Forces and potentials from energy bounds for ¹A₁′, ³A₂″ and ³E′ in H₅³⁺ (trigonal bipyramid, R = 1.25 bohr)

Two electrons move in the continuum around fixed nuclei: H(1) and H(2) are the poles of a trigonal bipyramid with every edge R, and H(3), H(4) and H(5) go round its equator, where R = 1.25. In atomic units Ĥ = h₁ + h₂ + 1/r₁₂, with h = −∇²/2 − 1/r_H(1) − 1/r_H(2) − 1/r_H(3) − 1/r_H(4) − 1/r_H(5). Energies omit the nuclear repulsion, 9·1/1.25 + 1/2.041 ≈ 7.690. The point group is D3h, with H(1) at (0, 0, 1.02) and H(3) at (0.72, 0, 0) and the others placed by symmetry. In each of the sectors ¹A₁′ (totally symmetric), ³A₂″ (transforming like z) and ³E′ (transforming like x), the levels are E₀ ≤ E₁ ≤ …, with each multiplet counted once. What does an enclosure of E₀ prove about the exact state?

Bounds are rounded outwards (lower ones and ρ down, upper ones up), and the factor 2λ + 2c − s is rounded up. Relative widths come from the printed numbers.

Certified lower bounds on the levels of h include −4.038 (1a₁′), −2.669 (1a₂″), −2.438 (1e′), −1.738 (2a₁′), −1.525 (3a₁′), −1.316 (2e′), −1.212 (2a₂″), −1.166 (3e′) and −0.805 (3a₂″). Their sums bound the levels of Ĥ, as the repulsion is positive. Bazley's projection, 1/r₁₂ ≥ (Q r₁₂ Q)⁻¹ with Q spanned by the pairs of 35 orbitals, restores part of it:

sector | some low configurations without repulsion | Bazley's E₀ ≥ | Bazley's E₁ ≥
¹A₁′ | (1a₁′)² −8.076, 1a₁′ 2a₁′ −5.776, 1a₁′ 3a₁′ −5.563 | −7.196 | −5.246
³A₂″ | 1a₁′ 1a₂″ −6.707, 1a₁′ 2a₂″ −5.250, 1a₁′ 3a₂″ −4.843 | −6.117 | −4.906
³E′ | 1a₁′ 1e′ −6.476, 1a₁′ 2e′ −5.354, 1a₁′ 3e′ −5.204 | −5.879 | −4.922

A normalized ψ of K correlated Gaussians has λ = ⟨Ĥ⟩ and r = (Ĥ − λ)ψ. Even with half its kinetic energy, h is certified to stay above −4.9. So with T the electrons' kinetic energy and any s > 0, Ĥ + c ≥ (T + s)/2 for c = 9.8 + s/2. Given ρ ≤ E₁ and μ ≥ ⟨r|(Ĥ + c)⁻¹|r⟩, the weighted Temple inequality bounds λ − E₀ by ε = μ(ρ + c)/(ρ − λ). Where Bazley's bound on E₀ is closer, ε is the distance to that. The part χ of ψ orthogonal to the exact state lies above ρ and has ⟨χ|Ĥ − E₀|χ⟩ ≤ ε, so ‖χ‖² ≤ b = ε/(ρ − λ) and ⟨χ|T|χ⟩ ≤ τ = 2ε + (2λ + 2c − s)b. By hydrogen's inequality ⟨χ|1/r|χ⟩ ≤ ‖χ‖‖∇χ‖, its 1/r₁₂ is at most √(bτ), and its Σ1/r over both electrons twice that. For an operator A ≥ 0, √⟨A⟩ obeys the triangle inequality, so the exact mean lies between the two values (√⟨ψ|A|ψ⟩ ± √⟨χ|A|χ⟩)², once the larger is divided by 1 − b. Each step is rounded outwards, with μ covering the rounding of λ, and each ± has one more unit in its last digit for the rounding of the root before it. Each Σ1/r is averaged over equivalent centres.

¹A₁′ has ρ = −5.246, s = 2 and c = 10.8. Some smaller bases give:

K | λ | μ | ε | b | τ | √(T in ψ) ± √τ | exact T
16 | −7.14332 | 0.00158 | 0.00463 | 0.00245 | 0.0223 | 1.490 ± 0.151 | [1.79, 2.70]
32 | −7.143843 | 0.000238 | 0.000697 | 0.000368 | 0.00336 | 1.4902 ± 0.0581 | [2.05, 2.40]
64 | −7.1439218 | 2.70×10⁻⁵ | 0.0000791 | 4.17×10⁻⁵ | 0.000381 | 1.4902 ± 0.0197 | [2.16, 2.28]

At K = 128 (76 s), λ = −7.1439304 and μ = 3.68×10⁻⁶. Rounding up, ε = 0.0000108, b = 0.0000108/1.8979304 = 5.70×10⁻⁶, τ = 2·0.0000108 + 5.32·5.70×10⁻⁶ = 5.20×10⁻⁵ and √(bτ) = 1.73×10⁻⁵.

A | mean in ψ | its root ± √(bound in χ) | exact mean | relative width
T | 2.220817 | 1.49024 ± 0.00723 | [2.199, 2.243] | 2.0%
1/r₁₂ | 0.860018 | 0.92737 ± 0.00417 | [0.852, 0.868] | 1.9%
Σ1/r_H(1) | 1.854220 | 1.36170 ± 0.00590 | [1.838, 1.871] | 1.8%
Σ1/r_H(3) | 2.172109 | 1.47381 ± 0.00590 | [2.154, 2.190] | 1.7%

³A₂″ has ρ = −4.906, s = 2 and c = 10.8. Some smaller bases give:

K | λ | μ | ε | b | τ | √(T in ψ) ± √τ | exact T
16 | −6.09641 | 0.00194 | 0.00961 | 0.00808 | 0.0791 | 1.640 ± 0.283 | [1.8, 3.8]
32 | −6.09708 | 0.000248 | 0.00123 | 0.00104 | 0.0102 | 1.640 ± 0.102 | [2.36, 3.04]
64 | −6.097166 | 2.57×10⁻⁵ | 0.000128 | 0.000108 | 0.00106 | 1.6402 ± 0.0327 | [2.58, 2.80]

At K = 128 (79 s), λ = −6.0971751 and μ = 3.41×10⁻⁶. Rounding up, ε = 0.0000169, b = 0.0000169/1.1911751 = 1.42×10⁻⁵, τ = 2·0.0000169 + 7.41·1.42×10⁻⁵ = 0.000140 and √(bτ) = 4.46×10⁻⁵.

A | mean in ψ | its root ± √(bound in χ) | exact mean | relative width
T | 2.69019 | 1.6402 ± 0.0120 | [2.651, 2.730] | 2.9%
1/r₁₂ | 0.586351 | 0.76574 ± 0.00669 | [0.576, 0.597] | 3.6%
Σ1/r_H(1) | 1.955200 | 1.39828 ± 0.00946 | [1.928, 1.982] | 2.8%
Σ1/r_H(3) | 1.821106 | 1.34948 ± 0.00946 | [1.795, 1.847] | 2.9%

³E′ has ρ = −4.922, s = 2 and c = 10.8. Some smaller bases give:

K | λ | μ | ε | b | τ | √(T in ψ) ± √τ | exact T
16 | −5.8573 | 0.00316 | 0.0199 | 0.0213 | 0.208 | 1.616 ± 0.458 | [1.3, 4.4]
32 | −5.85849 | 0.000423 | 0.00266 | 0.00285 | 0.0279 | 1.616 ± 0.169 | [2.0, 3.2]
64 | −5.858638 | 6.81×10⁻⁵ | 0.000428 | 0.000457 | 0.00447 | 1.6164 ± 0.0670 | [2.40, 2.84]

At K = 128 (80 s), λ = −5.8586601 and μ = 1.10×10⁻⁵. Rounding up, ε = 0.0000691, b = 0.0000691/0.9366601 = 7.38×10⁻⁵, τ = 2·0.0000691 + 7.89·7.38×10⁻⁵ = 0.000721 and √(bτ) = 0.000231.

A | mean in ψ | its root ± √(bound in χ) | exact mean | relative width
T | 2.61267 | 1.6164 ± 0.0270 | [2.52, 2.71] | 7.3%
1/r₁₂ | 0.59152 | 0.7691 ± 0.0153 | [0.568, 0.616] | 8.1%
Σ1/r_H(1) | 1.57922 | 1.2567 ± 0.0216 | [1.52, 1.64] | 7.6%
Σ1/r_H(3) | 1.96814 | 1.4029 ± 0.0216 | [1.90, 2.03] | 6.6%

The total energy E is E₀ ∈ [λ − ε, λ] plus the centres' own [7.6898, 7.6899]. The virial theorem gives the force on a uniform stretch, −R dE/dR = E + ⟨T⟩:

state | E | E + ⟨T⟩ | dE/dR | the frame tends to
¹A₁′ | [0.5458, 0.5460] | [2.7448, 2.7890] | [−2.232, −2.195] | expand
³A₂″ | [1.5926, 1.5928] | [4.2436, 4.3228] | [−3.459, −3.394] | expand
³E′ | [1.8310, 1.8313] | [4.3510, 4.5413] | [−3.64, −3.48] | expand

The exact means are ordered (with overlapping ones in braces) as follows.
T: ¹A₁′ < {³E′, ³A₂″}
1/r₁₂: {³E′, ³A₂″} < ¹A₁′
Σ1/r_H(1): ³E′ < ¹A₁′ < ³A₂″
Σ1/r_H(3): ³A₂″ < ³E′ < ¹A₁′